Weighted clusters for the spin-1 bilinear-biquadratic model on the kagome lattice with fully connected hexagons, J = (1, 0.5, 0.4), b = 1.5

Spins 1 sit on the infinite kagome lattice with fully connected hexagons. Its 2D cell has three sites (A1 to A3), and A2(0,−1) is A2 shifted by (0,−1) cells. Each cell's 15 bonds form three symmetry classes:
class 1, J₁ = 1: A1–A2, A1–A2(0,−1), A1–A3, A1–A3(1,−1), A2–A3, A2–A3(1,0) (making a connected net)
class 2, J₂ = 0.5: A1–A2(−1,0), A1–A2(1,−1), A1–A3(1,0), A1–A3(0,−1), A2–A3(0,1), A2–A3(1,−1) (second neighbours, making separate nets)
class 3, J₃ = 0.4: A1–A1(1,0), A2–A2(1,−1), A3–A3(0,1) (diameters of the hexagons, making chains)
H = Σ J [Sᵢ·Sⱼ + b (Sᵢ·Sⱼ)²] counts each bond once, with b = 1.5 and ħ = 1. Bound the ground-state energy per site, e.

Bounds are rounded outwards (lower ones down, upper ones up). Unless stated otherwise, gaps and percentages come from the printed numbers.

Let c₁, c₂, c₃ be the means of ⟨S·S⟩ over each class and q₁, q₂, q₃ those of ⟨(S·S)²⟩ over each class. Then e = 2c₁ + c₂ + 0.4 c₃ + 3q₁ + 1.5 q₂ + 0.6 q₃. One bond has S·S = −2, −1, 1 at total spin 0, 1, 2, with levels 4, 0.5, 2.5 in class 1; 2, 0.25, 1.25 in class 2; 1.6, 0.2, 1 in class 3. Term by term, e ≥ 2 × 0.5 + 2 × 0.25 + 0.2 = 1.7000.

Any state bounds e from above. These repeat a unit along the given cell vectors, perhaps with commuting or disjoint gates on top, so that interval arithmetic can evaluate them on the infinite lattice.
optimized unit | repeated by | e ≤
three unentangled spins | (1,0) (0,1) | 5.7 + 10⁻⁶
one 9-site cluster | (1,1) (1,−2) | 5.2951
two 10-site and one 1-site cluster joined by six 3-site gates | (3,−4) (1,1) | 5.2103

For Anderson's cluster bound, spread one cell's total couplings, 6 for c₁, 3 for c₂, 1.2 for c₃, 9 for q₁, 4.5 for q₂ and 1.8 for q₃, over the matching terms in a cluster, to make an operator W. Averaged over its symmetry copies, ⟨W⟩ = 3e in the ground state, so e ≥ λ/3 for its lowest eigenvalue λ. The weights can be tuned, and other terms added with weights that cancel over equivalent places, since neither changes that average. These are six of 49 clusters tried with tuned weights, each the best trade-off of bound and simplicity in its size range, except III, picked as a weaker contrast:
I, a tetrahedron: A1, A3, A1(−1,0), A2(−1,0)
II, a tetrahedron with one of its 19 neighbours: A1, A3, A1(−1,0), A2(−1,0), A1(−1,1)
III, a 6-site simplex: A1, A3, A1(−1,0), A2(−1,0), A2(0,−1), A3(0,−1)
IV, a 5-site simplex with two of its 22 neighbours: A1, A3, A1(−1,0), A2(−1,0), A3(0,−1), A3(−1,0), A1(−1,1)
V, a 5-site simplex with three of its 22 neighbours: A1, A3, A1(−1,0), A2(−1,0), A3(0,−1), A2(0,−1), A3(−1,0), A1(−1,1)
VI, a 5-site simplex with five of its 22 neighbours: A1, A3, A1(−1,0), A2(−1,0), A3(0,−1), A2(0,−1), A3(−1,0), A1(−1,1), A3(−1,1), A1(−2,1)

The table has certified lower bounds on e, with the number of free weights in brackets. The gap is from a row's best bound to the best trial state's energy, relative to 1.5897, that state's depth below the infinite-temperature energy 6.8.
cluster | sites | bonds by class | equal weights | tuned weights | added pair terms | added four-site terms | gap | seconds
I | 4 | 3+2+1 | 3.8557 | 3.8573 (2) | none free | none free | 85% | 0.1
II | 5 | 5+2+1 | 4.0378 | 4.3129 (4) | none free | none free | 56% | 0.2
III | 6 | 6+6+3 | 4.0105 | none free | none free | none free | 75% | 0.1
IV | 7 | 8+5+2 | 4.3952 | 4.6949 (12) | 4.6991 (14) | 4.7134 (24) | 31% | 1
V | 8 | 10+7+3 | 4.5192 | 4.7877 (18) | 4.7884 (22) | 4.7970 (72) | 26% | 10
VI | 10 | 12+10+5 | 4.5801 | 4.8599 (26) | 4.8617 (34) | not run | 22% | 39
On VI, tuned weights close 44% of the gap from 4.5801 and added pair terms 0.29%. The 5 sites of II beat the 6 of III by 0.3024.

Number the sites of IV from 1 to 7. Each row's terms share its weight evenly.
for | terms | equal weight | mean in a ground state of that W | tuned weight
c₁ | 1–2, 3–5 | 1.5 | −0.383 | 1.13
c₁ | 2–4, 3–4 | 1.5 | −0.420 | 2.51
c₁ | 2–7, 3–6 | 1.5 | −0.679 | 0.62
c₁ | 4–6, 4–7 | 1.5 | −0.707 | 1.74
c₂ | 1–4, 4–5 | 1.2 | 0.066 | 1.92
c₂ | 1–5 | 0.6 | −0.989 | 0.25
c₂ | 2–3 | 0.6 | −0.271 | 0.75
c₂ | 6–7 | 0.6 | −0.238 | 0.08
c₃ | 1–3, 2–5 | 1.2 | −0.323 | 1.2
q₁ | 1–2, 3–5 | 2.25 | 1.177 | 2.14
q₁ | 2–4, 3–4 | 2.25 | 1.167 | 4.29
q₁ | 2–7, 3–6 | 2.25 | 1.041 | 0.75
q₁ | 4–6, 4–7 | 2.25 | 1.055 | 1.82
q₂ | 1–4, 4–5 | 1.8 | 1.351 | 2.67
q₂ | 1–5 | 0.9 | 1.003 | 0.44
q₂ | 2–3 | 0.9 | 1.204 | 1.29
q₂ | 6–7 | 0.9 | 1.175 | 0.1
q₃ | 1–3, 2–5 | 1.8 | 1.230 | 1.8
Equal weights let c₂ be −0.989 on 1–5 but 0.066 on the equivalent 1–4. Tuning gives these two terms the weights 0.25 and 0.96, and both means become −0.164 in a mixture of the tuned W's lowest states. For total Sᶻ = 0, 1, 2, 3, 4, W's lowest levels are 14.0806, 14.0806, 14.0895, 14.0895, 14.8717, and no other sector goes below the least of them. With these rounded weights, interval Cholesky factorization proves W ≥ 14.0805, so e ≥ 4.6935. The table's 4.6949 comes from a separate certificate, with the weights tuned to seven decimals.

That optimum still tells apart operators that the lattice makes equivalent. Added terms equalize the sets (a) and (b) in turn.
set | added terms | mean just before its turn | weight
(a) | S·S on 1–7, 5–6 | 0.018 | −0.157
(a) | S·S on 2–6, 3–7 | 0.155 | 0.157
(b) | (S·S)² on 1–7, 5–6 | 1.406 | −0.131
(b) | (S·S)² on 2–6, 3–7 | 1.489 | 0.131
The 18 earlier weights are now 1.159, 2.505, 0.691, 1.645, 1.826, 0.243, 0.82, 0.111, 1.2, 2.133, 4.296, 0.791, 1.78, 2.588, 0.439, 1.345, 0.128, 1.8. With this rounding, W ≥ 14.0970, so e ≥ 4.6990, a gain of 0.0055. With unrounded weights, the two steps bring 55% and 45% of the gain. The table's 4.6991 comes from a separate certificate, with the weights tuned to seven decimals.

The best lower bound is the table's entry for VI with added pair terms, whose certificate isn't printed. So 4.8617 ≤ e ≤ 5.2103, which is 0.4897 to 0.8383 below the unentangled state's 5.7.
uncertified mean | optimum of cluster VI | best trial state | difference × coefficient in e
c₁ | −0.5163 | −0.3819 | 0.2688
c₂ | −0.1045 | −0.0569 | 0.0476
c₃ | 0.0002 | 0.0390 | 0.0155
q₁ | 1.0876 | 1.0921 | 0.0135
q₂ | 1.2619 | 1.1744 | −0.1313
q₃ | 1.4053 | 1.6294 | 0.1345
The last column adds up to 0.3486, which is cluster VI's gap.

Retuning cluster V, without added terms, at other values of b gives these bounds, beside some of its uncertified means:
b | e ≥ | q₁ | q₂ | q₃
0 | −1.6312 | 1.60 | 1.57 | 1.04
0.5 | 0.6720 | 1.27 | 1.29 | 1.25
1 | 2.7709 | 1.15 | 1.22 | 1.42
2 | 6.7687 | 1.07 | 1.15 | 1.63
2.5 | 8.7290 | 1.05 | 1.14 | 1.64
3.5 | 12.5945 | 1.03 | 1.14 | 1.59
Used as a trial state at another b, the original ground state has energy e + (2q₁ + q₂ + 0.4 q₃)(b − 1.5), which can't be below that row's bound. Since e ≤ 5.2103, b = 3.5 gives 2q₁ + q₂ + 0.4 q₃ ≥ (12.5945 − 5.2103)/2 ≥ 3.692 and b = 0.5 gives 2q₁ + q₂ + 0.4 q₃ ≤ (0.6720 − 5.2103)/(−1) ≤ 4.539.